Critical couplings of the tail 1/r⁴ with interior 3 − 2r², from Birman–Schwinger traces

In the continuum in three dimensions, H = −∇² − g v(r) (ħ = 1, mass ½), with v(r) = 3 − 2r² for r < 1 and v(r) = 1/r⁴ beyond. Bound states with ℓ = 3 appear at couplings g₁ < g₂ < …. Bound the first two from the sums Tₙ = Σⱼ gⱼ⁻ⁿ, then repeat for ℓ = 4 and for ℓ = 5.

Bounds are rounded outwards (lower ones down, upper ones up). Percentages come from the printed numbers.

At zero energy and r < 1 the radial function is r³f, with f″ + 8f′/r = −g v f and f(0) = 1, and for r > 1 the decaying radial function is h/r⁴, with h″ − 6h′/r = −g v h and h(∞) = 1. They match when the Jost function D(g) = f h + (f′h − f h′)/7, at r = 1, vanishes. In f = Σ(−g)ⁿfₙ and h = Σ(−g)ⁿhₙ, each order multiplies by v and then turns r^p into r^(p+2)/((p + 2)(p + 9)) inside, and r^(−p) into r^(2−p)/((p − 2)(p + 5)) outside. With D = Σ(−g)ⁿdₙ:

f₁ = r²/6 − r⁴/22 and h₁ = 1/(18r²), so at r = 1, f₁ = 4/33, f₁′ = 5/33, h₁′ = −1/9
d₁ = 1/7 + 1/14 = 3/14 ≈ 0.2142857
f₂ = r⁴/88 − 31r⁶/5148 + r⁸/1320 and h₂ = 1/(792r⁴), so at r = 1, f₂ = 157/25740, f₂′ = 1/65, h₂′ = −1/198
d₂ = 23/2772 + 41/4158 + 1/504 = 335/16632 ≈ 0.02014190
f₃ = r⁶/2288 − 7r⁸/20592 + 67r¹⁰/795600 − r¹²/150480 and h₃ = 1/(61776r⁶), so at r = 1, f₃ = 3631/20785050, f₃′ = 5531/8314020, h₃′ = −1/10296
d₃ = 27/100100 + 67/120120 + 7/26136 + 1/33264 = 133831/118918800 ≈ 0.001125398
d₄ ≈ 0.00004257418, d₅ ≈ 1.174693×10⁻⁶, d₆ ≈ 2.482337×10⁻⁸

Decimals are shown rounded, and later steps use unrounded values. D is the determinant Π(1 − g/gⱼ) of a positive kernel, so T₁ = d₁, T₂ = d₁T₁ − 2d₂, and so on by Newton's identities:

T₂ = 9/196 − 335/8316 = 82/14553 ≈ 0.005634577
T₃ = 41/33957 − 335/77616 + 133831/39639600 = 64943/242792550 ≈ 0.0002674835
T₄ ≈ 0.00005731789 − 0.00011349106 + 0.00024115675 − 0.00017029673 ≈ 0.00001468685
T₅ ≈ 8.511248×10⁻⁷, T₆ ≈ 5.048037×10⁻⁸

Positivity means Tₙ^(−1/n) < g₁ < Tₙ₋₁/Tₙ. By Bonferroni's inequalities, the first zero of D cut off at order n is a lower bound for odd n and an upper one for even n. A validated node count gives 16.5074 < g₁ < 16.5075, and brackets give each printed bound's relative error, from the middle of that interval.

n | Tₙ^(−1/n) | Tₙ₋₁/Tₙ | zero at order n
1 | 4.6 (72%) | none | 4.6 (72%)
2 | 13.3 (19%) | 38.1 (131%) | none
3 | 15.52 (6.0%) | 21.1 (28%) | 7.9 (52%)
4 | 16.15 (2.2%) | 18.3 (11%) | none
5 | 16.36 (0.89%) | 17.26 (4.6%) | 11.4 (31%)
6 | 16.449 (0.35%) | 16.87 (2.2%) | none

Four traces also define a 2×2 Ritz problem, (T₁ − gT₂)(T₃ − gT₄) = (T₂ − gT₃)², or g² − 146.3422g + 2281.602 = 0. Its roots G₁ ≈ 17.742 and G₂ ≈ 128.6004 give g₁ ≤ 17.8, 1.4 times closer than T₃/T₄, and g₂ ≤ 128.7. Taking G₂⁻⁴ ≈ 3.66×10⁻⁹ out of T₄ raises that trace's bound from 16.1535 to g₁ ≥ 16.1545, which removes 0.28% of its error. Taking G₁⁻³ ≈ 0.00017906 out of T₃ gives g₂ ≥ 22.4, which is 29% below the node count's g₂ ≈ 31.746.

For ℓ = 4, the divisors are (p + 2)(p + 11) and (p − 2)(p + 7), and D = f h + (f′h − f h′)/9:
f₁ = 3r²/22 − r⁴/26 and h₁ = 1/(22r²), so at r = 1, f₁ = 14/143, f₁′ = 17/143, h₁′ = −1/11
d₁ = 1/9 + 1/18 = 1/6 ≈ 0.1666667
f₂ = 9r⁴/1144 − 37r⁶/8580 + r⁸/1768 and h₂ = 1/(1144r⁴), so at r = 1, f₂ = 601/145860, f₂′ = 123/12155, h₂′ = −1/286
d₂ = 3/572 + 19/3146 + 1/792 = 1421/113256 ≈ 0.01254680
f₃ = 3r⁶/11440 − 41r⁸/194480 + 3011r¹⁰/55426800 − r¹²/222768 and h₃ = 1/(102960r⁶), so at r = 1, f₃ = 7366/72747675, f₃′ = 2433/6466460, h₃′ = −1/17160
d₃ = 313/2187900 + 8087/28880280 + 199/1472328 + 1/61776 = 239627/417159600 ≈ 0.0005744252
d₄ ≈ 0.00001813681
T₂ = 1/36 − 1421/56628 = 38/14157 ≈ 0.002684185
T₃ = 19/42471 − 1421/679536 + 239627/139053200 = 37313/469304550 ≈ 0.00007950701
T₄ ≈ 0.0000132511678 − 0.0000336779171 + 0.0000957375387 − 0.0000725472563 ≈ 2.763533×10⁻⁶
Then g² − 225.4304g + 5514.359 = 0, so 24.52 ≤ g₁ ≤ 28.0 and, from T₃, 31.0 ≤ g₂ ≤ 198.

For ℓ = 5, the divisors are (p + 2)(p + 13) and (p − 2)(p + 9), and D = f h + (f′h − f h′)/11:
f₁ = 3r²/26 − r⁴/30 and h₁ = 1/(26r²), so at r = 1, f₁ = 16/195, f₁′ = 19/195, h₁′ = −1/13
d₁ = 1/11 + 1/22 = 3/22 ≈ 0.1363636
f₂ = 3r⁴/520 − 43r⁶/13260 + r⁸/2280 and h₂ = 1/(1560r⁴), so at r = 1, f₂ = 249/83980, f₂′ = 449/62985, h₂′ = −1/390
d₂ = 31/8580 + 227/55770 + 1/1144 = 1909/223080 ≈ 0.008557468
f₃ = 3r⁶/17680 − 47r⁸/335920 + 3931r¹⁰/105814800 − r¹²/314640 and h₃ = 1/(159120r⁶), so at r = 1, f₃ = 19391/304217550, f₃′ = 2173/9360540, h₃′ = −1/26520
d₃ = 3527/41570100 + 11507/72054840 + 259/3346200 + 1/102960 = 716923/2161645200 ≈ 0.0003316562
d₄ ≈ 8.979828×10⁻⁶
T₂ = 9/484 − 1909/111540 = 454/306735 ≈ 0.001480105
T₃ = 227/1124695 − 1909/1635920 + 716923/720548400 ≈ 0.00002987357
T₄ ≈ 4.0736690728×10⁻⁶ − 0.0000126659512298 + 0.0000452258433867 − 0.0000359193117802 ≈ 7.142494×10⁻⁷
Then g² − 322.8338g + 11430.31 = 0, so 34.4 ≤ g₁ ≤ 40.5 and, from T₄, 41.3 ≤ g₂ ≤ 283.

In these two cases node counts give g₁ ≈ 25.365 and 36.024, and g₂ ≈ 44.071 and 58.233, so g₂/g₁ goes from 1.92 to 1.74 and 1.62. Bargmann's 1/T₁ now falls short of g₁ by 76% and 80%, and T₂^(−1/2) by 24% and 28%. These intervals don't order the second ℓ = 3 level and the first ℓ = 5 level, which the node count puts at g ≈ 31.746 and 36.024.